At which order in the interaction does each density-matrix bound fail? Oxazole (C₃H₃NO) with C3–H3 at 1.3 Å, (8e, 8o)

The model geometry is planar Cs, with these bond lengths in Å: C1–C2 1.36; C1–N 1.37; C2–O 1.35; C3–O 1.34; C3–N 1.29; C1–H1 1.07; C2–H2 1.07; C3–H3 1.07. Angles: N–C1–C2 108°, O–C2–C1 108°, H1–C1–C2 130°, H2–C2–C1 134°, H3–C3–N 126°. From there C3–H3 is set to 1.3 Å, the pieces moving rigidly. H is the Coulomb Hamiltonian of 8 electrons in the 8 active orbitals of a ¹A′ CASSCF/6-31G solution, with 14 inner orbitals (13 a′, 1 a″) kept full. The orbitals listed are the canonical Hartree–Fock orbitals of this H. This finite model is defined by its integrals in double precision, and its lower bounds say nothing about the continuum.

Orbitals (Cs labels; main atomic weights):
1 (a′): σ(C3–O); O 2p 58%, C3 2p 18%
2 (a′): σ(C3–H3); C3 2p 41%, H3 1s 40%
3 (a″): π(C–N); N 2p 52%, C1 2p 25%
4 (a″): π(C1–C2); C2 2p 39%, C1 2p 27%, C3 2p 26%
5 (a″): π*(C–C, C–O, C–N); C2 2p 35%, C3 2p 30%, C1 2p 16%
6 (a″): π*(C–C, C–N); N 2p 36%, C1 2p 31%, C3 2p 21%
7 (a′): σ*(C3–H3); H3 1s 53%, C3 2s 23%
8 (a′): σ*(C3–O); C3 2p 47%, O 2p 23%

The determinant Φ with occupations |22220000⟩ lies at −244.4678 hartree. E is H's lowest singlet eigenvalue, in millihartree (mEh) from there, and −E will be called the correlation energy. Now let F be Φ's Fock operator and H(λ) = F + λ(H − F), with integrals again in double precision. E(λ) is its lowest singlet eigenvalue minus ⟨Φ|H(λ)|Φ⟩. How do the lower bounds on E(λ)/λ² depend on λ?

Energy bounds are rounded outwards (lower ones down, upper ones up). The gaps and percentages that follow come from the printed numbers.

⟨H⟩ is linear in the one- and two-electron density matrices (the moments), so its minimum under conditions that every state obeys is a lower bound, here certified in interval arithmetic. The minimizing moments are called the optimum. With annihilators a, occupations n = a†a and their total N, ⟨B†B⟩ ≥ 0 for any linear combination B of monomials aa (D), a†a† (Q) or a†a (G). For aaa (T1) or a†aa (T2), the three-electron terms cancel in ⟨B†B + BB†⟩ ≥ 0. The moments are spin-invariant, and obey the sum rules ⟨X(N − 8)⟩ = ⟨XS_z⟩ = 0 for X = 1 or a†a.

The orbital energies are −901, −627, −501, −359, 194, 284, 416, 710 mEh. As λ → 0, E/λ² tends to the MP2 energy. In it, moving electrons i,j → a,b gives −c(x² + y² − xy)/Δ, with the repulsion integrals x = (i,a|j,b) and y = (i,b|j,a), the rise Δ in orbital energies, and c = 1, 2 or 4 orderings of the indices. The largest terms are:
2,2 → 7,7: (2,7|2,7) = 151, so −151²/2086 = −10.9
3,4 → 5,6: (3,5|4,6) = 63 and (3,6|4,5) = 28, so −4×(63² + 28² − 63×28)/1338 = −8.9
1,1 → 8,8: (1,8|1,8) = 157, so −157²/3222 = −7.7
4,4 → 5,5: (4,5|4,5) = 90, so −90²/1106 = −7.3
3,3 → 6,6: (3,6|3,6) = 97, so −97²/1570 = −6.0
4,4 → 6,6: (4,6|4,6) = 76, so −76²/1286 = −4.5
1,4 → 5,8: (1,5|4,8) = −7 and (1,8|4,5) = −48, so −4×(7² + 48² − 7×48)/2164 = −3.7
From unrounded integrals, all terms add up to −70.67 (uncertified).

Bounds on E/λ², from above by the numerically exact full-CI state Ψ, with each gap as a share of that correlation energy. Pauli caps each spin orbital at one electron, and – was not solved. At λ = 2, the lowest state is no longer one that resembles Φ.
λ | weight of Φ | upper | D+Pauli | DQ | DG | DQG | DQG+T1 | DQG+T1+T2
1/32 | 0.99996 | −71.388 | −63282 (88545%) | −308 (331%) | −81.29 (14%) | −79.14 (11%) | −72.803 (2.0%) | –
1/16 | 0.99983 | −72.122 | −31955 (44207%) | −308 (327%) | −82.15 (14%) | −79.97 (11%) | −73.528 (1.9%) | –
1/8 | 0.9993 | −73.6467 | −16293 (22023%) | −307 (317%) | −83.96 (14%) | −81.71 (11%) | −75.045 (1.9%) | −73.6479 (0.0016%)
1/4 | 0.9969 | −76.9496 | −8463 (10898%) | −306 (298%) | −87.89 (14%) | −85.50 (11%) | −78.380 (1.9%) | −76.9556 (0.0078%)
1/2 | 0.9848 | −84.8182 | −4542 (5255%) | −310 (265%) | −97.35 (15%) | −94.62 (12%) | −86.524 (2.0%) | −84.8553 (0.044%)
1 | 0.895 | −109.100 | −2571 (2257%) | −537 (392%) | −126.11 (16%) | −122.44 (12%) | −112.14 (2.8%) | −109.417 (0.29%)
2 | 0.010 | −246.483 | −1615 (555%) | −1182 (380%) | −257.21 (4.4%) | −255.32 (3.6%) | −249.43 (1.2%) | −247.139 (0.27%)
−1/2 | 0.9925 | −61.1970 | −5964 (9646%) | −333 (444%) | −69.81 (14%) | −68.14 (11%) | −62.981 (2.9%) | −61.2133 (0.027%)
−1 | 0.976 | −54.3309 | −3451 (6252%) | −678 (1148%) | −62.91 (16%) | −61.39 (13%) | −56.70 (4.4%) | −54.4085 (0.14%)
seconds at λ = 1 | – | – | 0.3 | 0.3 | 0.5 | 0.5 | 0.9 | 6.1

If a gap in E goes as λᵖ, then doubling λ multiplies the gap in E/λ² by 2ᵖ⁻².
conditions | λ | p
D+Pauli | 1/32 to 1/16 | 2 + log₂(31882.878/63210.612) = 1.0
DQ | 1/32 to 1/16 | 2 + log₂(235.878/236.612) = 2.0
DG | 1/32 to 1/16 | 2 + log₂(10.028/9.902) = 2.0
DQG | 1/32 to 1/16 | 2 + log₂(7.848/7.752) = 2.0
DQG+T1 | 1/32 to 1/16 | 2 + log₂(1.406/1.415) = 2.0
DQG+T1+T2 | 1/4 to 1/2 | 2 + log₂(0.0371/0.0060) = 4.6
To judge by these couplings: D+Pauli fails already at first order; DQ, DG, DQG and DQG+T1 get the second-order (MP2) term wrong; DQG+T1+T2 has an error that falls much faster than λ².

An eigenvalue is the least value of a condition's mean square over B with coefficients of norm 1. These are uncertified, like the moments below (– if above −10⁻⁵).
λ | 1/8 | 1/4 | 1/2 | 1 | 2 | −1/2 | −1
G at the DQ optimum | −0.015 | −0.059 | −0.22 | −1.8 | −3.0 | −0.23 | −3.0
T1 at the DQG optimum | −0.00011 | −0.00045 | −0.0021 | −0.011 | −0.095 | −0.0011 | −0.0031
T2 at the DQG optimum | −0.00022 | −0.00094 | −0.0043 | −0.023 | −0.14 | −0.0021 | −0.0057

At λ = 1/4, the DQ optimum violates G, for example on orbitals 5 [π*(C–C, C–O, C–N)] and 6 [π*(C–C, C–N)]. Take B₁ = a†₅↑a₆↑ and B₂ = a†₆↓a₅↓.
rounded mean of | Ψ | DQ
B₁†B₁ = (1−n₅↑)n₆↑ = n₆↑ − n₅↑n₆↑ | 0.001 | −0.001
B₂†B₂ = n₅↓(1−n₆↓) = n₅↓ − n₅↓n₆↓ | 0.001 | −0.001
B₁†B₂ = a†₆↑a₅↑a†₆↓a₅↓ = a†₆↑a†₆↓a₅↓a₅↑ | 0.001 | 0.004
The last column's −0.001 for B₁ is already impossible, and the cross term makes it worse. For B = B₁ − B₂, ⟨B†B⟩ = −0.001 − 0.001 − 2×0.004 = −0.010, against 0.000 in Ψ.

At λ = 1/4, the DQG optimum violates T1, for example on orbitals 3 [π(C–N)], 4 [π(C1–C2)] and 6 [π*(C–C, C–N)]. For B = a₆↑a₄↑a₃↓ (braces are anticommutators), {B†, B} = n₃↓n₄↑n₆↑ + (1−n₃↓)(1−n₄↑)(1−n₆↑) = 1 − n₃↓ − n₄↑ − n₆↑ + n₃↓n₄↑ + n₃↓n₆↑ + n₄↑n₆↑ has the mean 0.00011 in Ψ, but −0.00014 in that optimum.

At λ = 1/4, the DQG optimum violates T2, for example on orbitals 3 [π(C–N)], 5 [π*(C–C, C–O, C–N)] and 6 [π*(C–C, C–N)]. Take B₁ = a†₆↑a₅↑a₃↑ and B₂ = a†₅↓a₆↓a₃↑.
rounded mean of | Ψ | DQG
{B₁†, B₁} = n₃↑n₅↑(1−n₆↑) + (1−n₃↑)(1−n₅↑)n₆↑ = n₆↑ + n₃↑n₅↑ − n₃↑n₆↑ − n₅↑n₆↑ | 0.00111 | 0.00086
{B₂†, B₂} = n₃↑(1−n₅↓)n₆↓ + (1−n₃↑)n₅↓(1−n₆↓) | 0.00055 | 0.00021
{B₁†, B₂} = [n₃↑ + (1−n₃↑)]a†₅↑a†₅↓a₆↓a₆↑ = a†₅↑a†₅↓a₆↓a₆↑ | 0.00056 | 0.00055
In the last column the cross term's size exceeds the Cauchy–Schwarz limit √(0.00086×0.00021) = 0.00042. For B = B₁ − 2B₂, ⟨B†B + BB†⟩ = 0.00086 + 4×0.00021 − 4×0.00055 = −0.00050, against 0.00107 in Ψ.

At λ = 2, the DQ optimum violates G, for example on orbitals 1 [σ(C3–O)], 2 [σ(C3–H3)] and 7 [σ*(C3–H3)]. Take B₁ = a†₁↑a₇↓ and B₂ = a†₁↑a₂↓.
rounded mean of | Ψ | DQ
B₁†B₁ = (1−n₁↑)n₇↓ = n₇↓ − n₁↑n₇↓ | 0.071 | −0.120
B₂†B₂ = (1−n₁↑)n₂↓ = n₂↓ − n₁↑n₂↓ | 0.094 | −0.128
B₁†B₂ = (1 − n₁↑)a†₇↓a₂↓ | 0.005 | 0.620
The last column's −0.128 for B₂ is already impossible, and the cross term makes it worse. For B = B₁ − B₂, ⟨B†B⟩ = −0.120 − 0.128 − 2×0.620 = −1.488, against 0.155 in Ψ.

At λ = −1, the DG optimum violates Q, for example on orbitals 3 [π(C–N)], 4 [π(C1–C2)], 5 [π*(C–C, C–O, C–N)] and 6 [π*(C–C, C–N)]. Take B₁ = a†₆↑a†₆↓, B₂ = a†₅↑a†₅↓, B₃ = a†₄↑a†₄↓ and B₄ = a†₃↑a†₃↓.
rounded mean of | Ψ | DG
B₁†B₁ = (1−n₆↑)(1−n₆↓) = 1 − n₆↑ − n₆↓ + n₆↑n₆↓ | 0.9915 | 0.9903
B₂†B₂ = (1−n₅↑)(1−n₅↓) = 1 − n₅↑ − n₅↓ + n₅↑n₅↓ | 0.9882 | 0.9880
B₃†B₃ = (1−n₄↑)(1−n₄↓) = 1 − n₄↑ − n₄↓ + n₄↑n₄↓ | 0.0060 | 0.0059
B₄†B₄ = (1−n₃↑)(1−n₃↓) = 1 − n₃↑ − n₃↓ + n₃↑n₃↓ | 0.0038 | 0.0057
B₁†B₂ = a₆↓a₆↑a†₅↑a†₅↓ = a†₅↑a†₅↓a₆↓a₆↑ | 0.0045 | 0.0056
B₁†B₃ = a₆↓a₆↑a†₄↑a†₄↓ = a†₄↑a†₄↓a₆↓a₆↑ | 0.0478 | 0.0518
B₁†B₄ = a₆↓a₆↑a†₃↑a†₃↓ = a†₃↑a†₃↓a₆↓a₆↑ | 0.0436 | 0.0593
B₂†B₃ = a₅↓a₅↑a†₄↑a†₄↓ = a†₄↑a†₄↓a₅↓a₅↑ | 0.0583 | 0.0610
B₂†B₄ = a₅↓a₅↑a†₃↑a†₃↓ = a†₃↑a†₃↓a₅↓a₅↑ | 0.0387 | 0.0440
B₃†B₄ = a₄↓a₄↑a†₃↑a†₃↓ = a†₃↑a†₃↓a₄↓a₄↑ | 0.0042 | 0.0020
For B = B₁ + B₂ − 8B₃ − 7B₄, the last column gives ⟨B†B⟩ = 0.9903 + 0.9880 + 64×0.0059 + 49×0.0057 + 2×0.0056 − 16×0.0518 − 14×0.0593 − 16×0.0610 − 14×0.0440 + 112×0.0020 = −0.3806, against 0.1795 in Ψ.

The DQ gap is 25 times the DG gap with repulsion (λ = 1), and 73 times it with attraction (λ = −1).